Two atoms in a one-dimensional trap with a point barrier

Atoms A and B of masses 3 and 4 move on a continuous line, each in a harmonic trap with ħ = ω = 1, at whose centre sits a fixed point barrier C. Pairs repel by gδ(x − x′), with g(AB) = 3, g(AC) = 3 and g(BC) = 5. E is the lowest level of even parity.

Bounds are rounded outwards (lower ones down, upper ones up). Gaps come from the printed numbers.

In mass-scaled coordinates this is a plane oscillator, where a pair of reduced mass μ makes a δ line of strength γ = g√μ: 3√(12/7) = 3.9279 for AB, 3√3 = 5.1962 for AC and 5√4 = 10.000 for BC. Each ordering fills a wedge of angle φ, with cos²φ = (12/7) × 3/3² = 4/7 (40.89°) for BAC, cos²φ = (12/7) × 4/4² = 3/7 (49.11°) for ABC and φ = 90° for ACB. Free levels are 1, 3, 3, 3, 5, 5, 5, 5, …, and hard cores on all three pairs give 1 + 180°/90.00° in ACB, so 1 ≤ E ≤ 3.

In the free state with (0, 0) quanta along and across AB, √π V = 3.9279 + 5.1962 + 10.000 ≈ 19.124, so first order estimates 1 + 19.124/√π = 11.790, beyond even the hard-core value.

Weinstein weakens each line by letting it act on only n Hermite modes. With G their free resolvent, each negative eigenvalue of 1/γ + G(ε) is a level lifted above ε. Take ε = 2.38 and the mode exp(−x²/2), which leaves 1.88 for the motion across. On one line G = Γ(−0.69)/2Γ(−0.19) = 0.34508. Between lines √π G = Σⱼ C(2j, j) 4⁻ʲ cos²ʲφ/(2j + 1 − ε):
AB and AC: −1/1.38 + (2/7)/0.62 + (6/49)/2.62 + (20/343)/4.62 + (10/343)/6.62 + …, so the whole series gives G = −0.11111
AB and BC: −1/1.38 + (3/14)/0.62 + (27/392)/2.62 + (135/5488)/4.62 + 0.00922/6.62 + …, so G = −0.19487
AC and BC: −1/1.38, so G = −0.40883.
On AB, AC and BC, 1/γ + G = [[0.25459 + 0.34508, −0.11111, −0.19487], [−0.11111, 0.19245 + 0.34508, −0.40883], [−0.19487, −0.40883, 0.10000 + 0.34508]], with eigenvalues −0.00061, 0.671 and 0.911. Of one free level under 2.38, none can stay, so E ≥ 2.38. At 2.43, [[0.656, −0.073, −0.163], [−0.073, 0.594, −0.395], [−0.163, −0.395, 0.502]] lifts zero of one, too few.

Rayleigh–Ritz with polynomials in each wedge's polar coordinates gives upper bounds. Gaps are relative to the shift from 1, about 1.84.
n | trial functions | lower | upper | gap | time
1 | hard cores | 2.38 | 3.00 | 34% | 0.13 s
2 | 19 | 2.808 | 2.846 | 2.1% | 0.15 s
4 | 61 | 2.8336 | 2.8379 | 0.23% | 0.18 s
8 | 127 | 2.83694 | 2.83786 | 0.050% | 0.26 s
16 | 271 | 2.83761 | 2.83786 | 0.014% | 0.53 s
32 | 433 | 2.837785 | 2.837854 | 0.0038% | 1.6 s
So 2.837785 ≤ E ≤ 2.837854. Eight modes give 2.693 without AB (whose trial ⟨V⟩ is 0.009), 2.245 without AC (whose trial ⟨V⟩ is 0.097) and 2.135 without BC (whose trial ⟨V⟩ is 0.058).

The same methods enclose the other low levels of this symmetry.
level | free | bounds (lower at n = 8) | all cores hard
second | 3 | [4.148633, 4.148712] | 1 + 180°/49.11° ≈ 4.665 in ABC
third | 3 | [4.64778, 4.64793] | 3 + 180°/90.00° ≈ 5.000 in ACB
fourth | 3 | [4.7994, 4.8025] | 1 + 360°/90.00° ≈ 5.000 in ACB
fifth | 5 | [5.072463, 5.072472] | 1 + 180°/40.89° ≈ 5.402 in BAC
sixth | 5 | [6.06831, 6.06862] | 3 + 180°/49.11° ≈ 6.665 in ABC

Scaling all couplings:
g(AB), g(AC), g(BC) | lower at n = 16 | upper
0.3, 0.3, 0.5 | 1.78645 | 1.78660
1.5, 1.5, 2.5 | 2.66787 | 2.66821
6, 6, 10 | 2.91885 | 2.91904
30, 30, 50 | 2.98345 | 2.98361